Ground-state conditions on ⟨X⟩ for the transverse-field Ising ferromagnet on the stacked honeycomb lattice, J = (−1, −1), h = 1.5

Spins 1/2 with Pauli matrices X, Y, Z sit on the infinite stacked honeycomb lattice (identical layers directly above each other). Its 3D cell has two sites (A1, A2), and A2(−1,0,0) is A2 shifted by (−1,0,0) cells. Each cell's five bonds form two symmetry classes:
class 1, J₁ = −1: A1–A2, A1–A2(−1,0,0), A1–A2(0,−1,0) (in a layer, making sheets)
class 2, J₂ = −1: A1–A1(0,0,1), A2–A2(0,0,1) (between layers, making chains)
H = Σ J ZᵢZⱼ − h Σ Xᵢ counts each bond once, with h = 1.5. Bound x, the mean of ⟨X⟩ over the sites, from both sides, for every periodic state that has the least energy per site, e.

Bounds and ranges are rounded outwards (lower ends down, upper ends up), and a tiny safety margin can shift even round values. Widths and percentages come from the printed numbers.

Let z₁, z₂ be the means of ⟨ZZ⟩ over each class and x that of ⟨X⟩ over the sites. Then e = −1.5 z₁ − z₂ − 1.5 x. A ground state is stationary, ⟨[H, O]⟩ = 0 for any local O. It is also stable, ⟨P†[H, P]⟩ ≥ 0, as no local operator P can lower its energy (Bratteli–Kishimoto–Robinson). Both conditions are linear in the state, so they survive averaging over symmetries.

Call A1 site 0 and its neighbours A2, A2(−1,0,0), A2(0,−1,0), A1(0,0,1), A1(0,0,−1) sites 1 to 5. Then
  [H, Z₀]/2i = 1.5 Y₀
  [H, Y₀]/2i = −1.5 Z₀ + X₀Z₁ + X₀Z₂ + X₀Z₃ + X₀Z₄ + X₀Z₅
For P = aZ₀ + ibY₀, stability reads a²(1.5 x) + 2ab(1.5) + b²(1.5 x + 3z₁ + 2z₂) ≥ 0 for all real a and b. So x > 0 and, since |⟨ZZ⟩| ≤ 1, the determinant gives 1.5 x² + 5x ≥ 1.5. That alone proves x ≥ 0.276.
Stationarity of Y₀Z₁, with equivalent strings merged, is
  x + 1.5 ⟨Y₀Y₁⟩ − 1.5 z₁ + 2⟨X₀Z₁Z₂⟩ + 2⟨X₀Z₁Z₄⟩ = 0.

Any state bounds e from above. These repeat a unit along the given cell vectors, perhaps with commuting or disjoint gates on top, so that interval arithmetic can evaluate them on the infinite lattice.
optimized unit | repeated by | e ≤
two unentangled spins | (1,0,0) (0,1,0) (0,0,1) | −2.725 + 10⁻⁶
two spins with 5 commuting gates exp(−iθSᶻSᶻ), one a bond, in local axes | (1,0,0) (0,1,0) (0,0,1) | −2.7262
one 16-site cluster | (1,0,2) (1,0,−2) (1,−2,1) | −2.7257
one 16-site cluster joined by four 4-site gates | (1,0,2) (1,0,−2) (1,−2,1) | −2.7261

The matrix ⟨P†Q⟩ over any list of operators is positive semidefinite in every state. A ground state averaged over symmetries keeps its energy, so entries can be equated under translations and 24 point operations, and many vanish or coincide by spin symmetries and time reversal. Optimizing over the remaining entries, or moments, is a semidefinite program, whose dual certificate is verified in interval arithmetic. The list is centred on A1, with 1 included, and reach is the sum of an operator's sites' distances from the centre, in bonds. This positivity uses X, Y, Z to reach 3 (147); H's own bond strings to reach 3 (25); other Pauli strings on bonds to reach 1 (40); products of spins two steps apart to reach 2 (216). Stability uses X, Y, Z to reach 2 (60); bond strings to reach 1 (45). The equations come from those short products O of two listed operators whose commutator needs no new moment. Each row minimizes and maximizes x, and also e where no trial energy is assumed.
row | constraints | moments | equations | x | width, of the possible 2 | e | seconds for x
1 | positivity, and e at most the unentangled state's | 1098 | 0 | 0.274 to 0.337 | 3.2% | ≥ −2.7273 | 5
2 | positivity, and e at most the best trial state's | 1098 | 0 | 0.285 to 0.327 | 2.1% | ≥ −2.7273 | 4
3 | positivity and stationarity, with no trial state | 1098 | 22 | −0.850 to 0.850 | 85% | −2.7271 to 2.7271 | 3
4 | row 3, and stability for P on one site | 1098 | 22 | 0.299 to 0.850 | 28% | −2.7271 to −1.5246 | 4
5 | row 3, and stability for sums of one-site operators | 1117 | 30 | 0.300 to 0.805 | 25% | −2.7271 to −1.6634 | 4
6 | row 5, with bond strings in those sums | 1271 | 72 | 0.303 to 0.791 | 24% | −2.7270 to −1.8208 | 5
7 | row 6 without stationarity | 1271 | 0 | 0.303 to 0.807 | 25% | −2.7272 to −1.7868 | 6
8 | row 6, and e at most the best trial state's | 1271 | 72 | 0.303 to 0.308 | 0.25% | ≥ −2.7270 | 7
9 | row 8 with longer lists | 2968 | 211 | 0.303 to 0.306 | 0.15% | ≥ −2.7265 | 64

Row 9 takes H's own bond strings to reach 5 (75); three-spin products to reach 2 (270) for positivity and X, Y, Z to reach 3 (147) for stability. The trial energy alone (row 2) leaves a window of 0.042, stability and stationarity alone (row 6) leave 0.488, and together (row 8) they leave 0.005. With no wavefunction at all, the conditions prove e ≤ −1.8208, which is weaker than even the unentangled state.

The rows' certificates aren't printed. Row 9 gives the best lower bound on e, and a trial state the best upper one. So −2.7265 ≤ e ≤ −2.7262. Quantum Monte Carlo on 864 sites at temperature 1/10 gives an uncertified −2.7269 ± 0.0003, which is 0.0004 below the lower bound, but within twice its error of it.
The result is 0.303 ≤ x ≤ 0.306, from row 9. The unentangled state has 0.300, which is ruled out, and the best trial state has 0.303. Row 8 also bounds other symmetry-averaged means:
mean | proved range
z₁ | 0.906 to 0.909
z₂ | 0.905 to 0.909
ZZ on A1–A2(0,0,1) (2 steps apart) | 0.904 to 0.908
ZZ on A1–A1(1,0,0) (2 steps apart) | 0.904 to 0.908
ZZ on A1–A2(1,−1,0) (3 steps apart) | 0.902 to 0.909
ZZ on A1–A1(1,0,1) (3 steps apart) | 0.903 to 0.908

At other fields, row 6 needs no trial state to give:
h | x | e | width of e's range, relative to its lower end
0.5 | 0.100 to 0.657 | −2.5251 to −0.8471 | 66%
1 | 0.200 to 0.728 | −2.6004 to −1.3522 | 48%
2 | 0.408 to 0.845 | −2.9063 to −2.2817 | 21%
2.5 | 0.516 to 0.887 | −3.1402 to −2.7442 | 13%
3.5 | 0.743 to 0.939 | −3.7817 to −3.6841 | 2.6%